A one-dimensional cluster ABCD with contact forces

The real line holds one particle A of mass 1, one particle B of mass 2, one particle C of mass 1 and one particle D of mass 1. H = Σpᵢ²/2mᵢ + Σgᵢⱼδ(xᵢ − xⱼ) over six pairs (ħ = 1), where g(AB) = −4, g(AC) = −4, g(AD) = −2, g(BC) = −3, g(BD) = −1 and g(CD) = −2. Is ABCD stable, and where is the bottom E of its spectrum?

Decimal bounds, including those on the margin of stability, are rounded outwards (lower ones down, upper ones up). Percentages come from the printed bounds.

A pair of reduced mass μ has the cusp exp(−κ|x|), with κ = −μg: κ(AB) = 4 × 2/3 = 8/3, κ(AC) = 4 × 1/2 = 2, κ(AD) = 2 × 1/2 = 1, κ(BC) = 3 × 2/3 = 2, κ(BD) = 1 × 2/3 = 2/3 and κ(CD) = 2 × 1/2 = 1. So AB is bound at −½ × 8/3 × 4 = −16/3, AC is bound at −½ × 2 × 4 = −4, AD is bound at −½ × 1 × 2 = −1, BC is bound at −½ × 2 × 3 = −3, BD is bound at −½ × 2/3 × 1 = −1/3 and CD is bound at −½ × 1 × 2 = −1.

Hall–Post: the internal kinetic energy is the sum of the pairs' relative ones with weights (mᵢ + mⱼ)/5, and each weight divides that pair's energy. That gives E ≥ −(16/3)/(3/5) − 4/(2/5) − 1/(2/5) − 3/(3/5) − (1/3)/(3/5) − 1/(2/5) = −265/9 ≥ −29.4445.

Barta: E is at least the least Hψ/ψ of any positive ψ. The product ψ of the six cusps cancels every δ, and decays in each gap at the rate a = Σκ of the pairs spanning it. With vᵢ = −∂ᵢ ln ψ/mᵢ, the twelve orderings up to reflection have
ordering | a | v | Hψ/ψ = −Σ½mv² | probability
ABCD | 17/3, 17/3, 8/3 | −17/3, 0, 3, 8/3 | −217/9 | 0.1140
ABDC | 17/3, 17/3, 5 | −17/3, 0, 2/3, 5 | −259/9 | 0.0608
ACBD | 17/3, 20/3, 8/3 | −17/3, −1, 2, 8/3 | −217/9 | 0.0969
ACDB | 17/3, 20/3, 16/3 | −17/3, −1, 4/3, 8/3 | −221/9 | 0.0485
ADBC | 17/3, 19/3, 5 | −17/3, −2/3, 2/3, 5 | −263/9 | 0.0544
ADCB | 17/3, 19/3, 16/3 | −17/3, −2/3, 1, 8/3 | −215/9 | 0.0510
BACD | 16/3, 17/3, 8/3 | −8/3, −1/3, 3, 8/3 | −137/9 | 0.1211
BADC | 16/3, 17/3, 5 | −8/3, −1/3, 2/3, 5 | −179/9 | 0.0646
BCAD | 16/3, 19/3, 8/3 | −8/3, −1, 11/3, 8/3 | −161/9 | 0.1084
BDAC | 16/3, 20/3, 5 | −8/3, −4/3, 5/3, 5 | −197/9 | 0.0549
CABD | 5, 20/3, 8/3 | −5, −5/3, 2, 8/3 | −193/9 | 0.1098
CBAD | 5, 19/3, 8/3 | −5, −2/3, 11/3, 8/3 | −209/9 | 0.1156
The least value, in ADBC, proves E ≥ −263/9 ≥ −29.2223. The probabilities go as 1/Πa, and averaging with their unrounded values gives E ≤ −22.1416.

The v need not be a gradient. Squaring ∂ᵢ + mᵢvᵢ proves E ≥ −max Σ½mv² whenever the separation speeds of two neighbours, before and after their exchange, add up to at least −2g: 8 for AB, 8 for AC, 4 for AD, 6 for BC, 2 for BD and 4 for CD. The optimum rounds to this, with v reversed and negated in mirror images.
ordering | v | Σ½mv²
ABCD | −5.22, −0.33, 2.83, 3.07 | 22.45
ABDC | −4.96, −0.09, 0.69, 4.45 | 22.4482
ACBD | −5.46, −0.97, 1.87, 2.67 | 22.4376
ACDB | −5.4, −1.02, 1.34, 2.54 | 22.4496
ADBC | −4.95, −0.63, 0.59, 4.4 | 22.4778
ADCB | −5.25, −1.01, 0.63, 2.82 | 22.44215
BACD | −3.3, −0.19, 3.31, 3.48 | 22.4413
BADC | −3.08, 0.05, 1.13, 4.96 | 22.4269
BCAD | −3.1, −0.85, 3.65, 3.41 | 22.44655
BDAC | −2.65, −1.39, 1.53, 5.15 | 22.42025
CABD | −5.15, −1.64, 2.01, 2.75 | 22.4274
CBAD | −4.68, −0.93, 3.42, 3.1 | 22.4693
In CBAD, for instance, CB has 3.75 + 2.25 = 6 with BCAD, BA has 4.35 + 3.65 = 8 with CABD and AD has −0.32 + 4.32 = 4 with CBDA. Hence E ≥ −22.4778.

For an upper bound, let the rate in a gap depend freely on the two groups that it separates: a = 5.4 for A–BCD, 5.7 for B–ACD, 4.9 for C–ABD, 3 for D–ABC, 5.9 for AB–CD, 6.7 for AC–BD and 6.4 for AD–BC.
ordering | probability, rounded to sum to 1 | v | Σ½mv² | contacts Σga
ABCD | 0.1123 | −5.4, −0.25, 2.9, 3 | 23.35 | −21.6 − 17.7 − 6 = −45.3
ABDC | 0.0688 | −5.4, −0.25, 1, 4.9 | 27.15 | −21.6 − 5.9 − 9.8 = −37.3
ACBD | 0.0989 | −5.4, −1.3, 1.85, 3 | 23.35 | −21.6 − 20.1 − 3 = −44.7
ACDB | 0.0520 | −5.4, −1.3, 1, 2.85 | 24.05 | −21.6 − 13.4 − 5.7 = −40.7
ADBC | 0.0634 | −5.4, −1, 0.75, 4.9 | 27.65 | −10.8 − 6.4 − 14.7 = −31.9
ADCB | 0.0545 | −5.4, −1, 0.7, 2.85 | 23.45 | −10.8 − 12.8 − 17.1 = −40.7
BACD | 0.1064 | −2.85, −0.2, 2.9, 3 | 16.85 | −22.8 − 23.6 − 6 = −52.4
BADC | 0.0651 | −2.85, −0.2, 1, 4.9 | 20.65 | −22.8 − 11.8 − 9.8 = −44.4
BCAD | 0.0981 | −2.85, −0.7, 3.4, 3 | 18.65 | −17.1 − 25.6 − 6 = −48.7
BDAC | 0.0574 | −2.85, −1, 1.8, 4.9 | 22.25 | −5.7 − 13.4 − 19.6 = −38.7
CABD | 0.1090 | −4.9, −1.8, 1.85, 3 | 21.55 | −19.6 − 26.8 − 3 = −49.4
CBAD | 0.1141 | −4.9, −0.75, 3.4, 3 | 22.85 | −14.7 − 25.6 − 6 = −46.3
The unrounded entries give E ≤ −22.2852, and sums of 3, 8 and 24 such functions give −22.3175, −22.3384 and −22.3455 (0.58 s).

Against E ≤ −22.3455, relative gaps are 32% for Hall–Post, 31% for Barta and 0.45% for the unrounded v, whose bound is −22.4456 (20 ms). Uncertified, the optimum's multipliers (and the trial state) give probability 0.115 (0.115) to CBAD, 0.113 (0.113) to ABCD and 0.110 (0.111) to CABD, the trial state's three likeliest orderings, while ⟨δ⟩ is 3.46 (3.44) for AB, 2.95 (2.91) for AC, 2.07 (2.04) for AD, 3.04 (3.06) for BC, 1.97 (2.03) for BD and 2.02 (2.01) for CD.

The same bound on the fragments gives thresholds of at least −16.4172 for D + ABC, at least −7.8269 for C + ABD, at least −7.5327 for B + ACD, −19/3 for AB + CD, at least −5.3365 for A + BCD, −13/3 for AC + BD and −4 for AD + BC. So ABCD is stable, by at least 5.9283, or about 27% of |E|.